Ground-state energy of a 3:2 mixture of vortices with Z = 1 and 5 in 2 dimensions

Classical vortices of the species P and Q, with charges Z = 1 and 5, fill a plane in the proportions 3:2. The pair energy is −Z_i Z_j ln r. A rigid background of charge density −1 neutralizes them, so a formula unit takes the area 13. Bound E₀, the infimum of the energy per formula unit P₃Q₂ over all periodic arrangements, with any cell.

Bounds are rounded outwards (lower ones down, upper ones up). Gaps and other differences come from the printed bounds.

Spread each charge over a disc of radius a. That can only lower the repulsions, and the smeared system's field energy is nonnegative. Undoing the self-energy and the change in the background's attraction leaves (Z²/2)(ln a − 1/4) − πZa²/4 per particle (Onsager, Lieb and Narnhofer). With one radius for all, the best area is ΣZ²/ΣZ = 53/13, so a = 1.139 and E₀ ≥ −16.43 (bounds use the unrounded a). It's better to let each cover just the background that it neutralizes, which gives Z²(½ ln a − 3/8):
species | a | bound per particle | number
P | 0.56419 | −0.661183 | 3
Q | 1.2616 | −6.470575 | 2
The sum is E₀ ≥ −14.9247.

Neutral crystals can coexist as thick slabs, and their energies add. The table gives Ewald energies per particle. It has the pure crystals and the best compounds tried (overall or for this composition), whose free parameters are tuned within a range.
formula | structure type | if unmixed | change | value, at most
P | triangular | – | – | −0.6605587
Q | triangular | – | – | −6.4549809
PQ | checkerboard | −3.5577698 | −0.0039 | −3.5616797
PQ₂ | double rows (b/a = 3.73) | −4.5235068 | −0.0023 | −4.5257826
PQ₂ | snub square | −4.5235068 | −0.0014 | −4.5248906
P₂Q | double rows (b/a = 2.43) | −2.5920328 | 0.0037 | −2.5883806
The lowest combination with the right composition is P + 2 PQ, with E ≤ −14.90727. Here PQ is p4mm with a = 2.449, P at (0, 0), Q at (1/2, 1/2). This state is 0.01743 above the better smearing bound. Overlaps account (from unrounded values) for 0.5% (P–P), 9.8% (P–Q) and 2.7% (Q–Q), and field energy for the rest.

More generally, replace each pair energy by a smooth h_ij(r) that is no larger. If the matrix of Fourier transforms ĥ_ij(k) is positive semidefinite, the sum of h over all pairs and self-pairs is a sum of squares over k, so keeping k = 0 alone gives E₀ ≥ [Σ n_i n_j ∫(h_ij − v_ij)/13 − Σ n_i h_ii(0)]/2, where n = 3, 2 and v_ij is the true pair energy. A semidefinite program takes h_ij as a Gaussian-smoothed pair energy plus a polynomial in r² times a Gaussian, and interval arithmetic verifies it. Its dual is the relaxed optimum, a set of neighbour shells (uncertified, and counted only above 0.02 neighbours) that no crystal need have. The uniform discs aren't among these functions, which is why a low degree can do worse. The table has the nearest shell of each kind of pair. Gaps are relative to ΣZ² = 53, the coupling of a formula unit.
method | P around P | Q around P | Q around Q | lower bound | gap | seconds (per Gaussian width)
one radius | – | – | – | −16.43 | 2.9% | –
own radii | – | – | – | −14.9247 | 0.033% | –
degree 3 | 3.79 at 1.14 | 2.64 at 1.82 | 5.88 at 2.55 | −15.062 | 0.29% | 0.2
degree 7 | 2.03 at 1.09 | 2.92 at 1.76 | 3.85 at 2.44 | −14.9209 | 0.026% | 0.3
degree 15 | 1.71 at 1.06 | 2.98 at 1.75 | 3.66 at 2.44 | −14.91034 | 0.0058% | 0.6
degree 25 | 1.66 at 1.06 | 3.01 at 1.75 | 3.62 at 2.44 | −14.91009 | 0.0053% | 1.3
So −14.91009 ≤ E₀ ≤ −14.90727. For comparison, P has 6 P around P at 1.07; PQ has 4 P around P at 2.45, 4 Q around P at 1.73 and 4 Q around Q at 2.45.

Do the species mix? For one species with Z = 1 at density 1, the same method proves an energy ε of at least −0.66055872 per particle. By scaling, a fully separated state, whatever its crystals, has E ≥ Σ n Z²(ε + ¼ ln Z) ≥ −14.89164, and the pure crystals above give E ≤ −14.89163. The combination above is lower, so mixing saves between 0.01563 and 0.01846 per formula unit.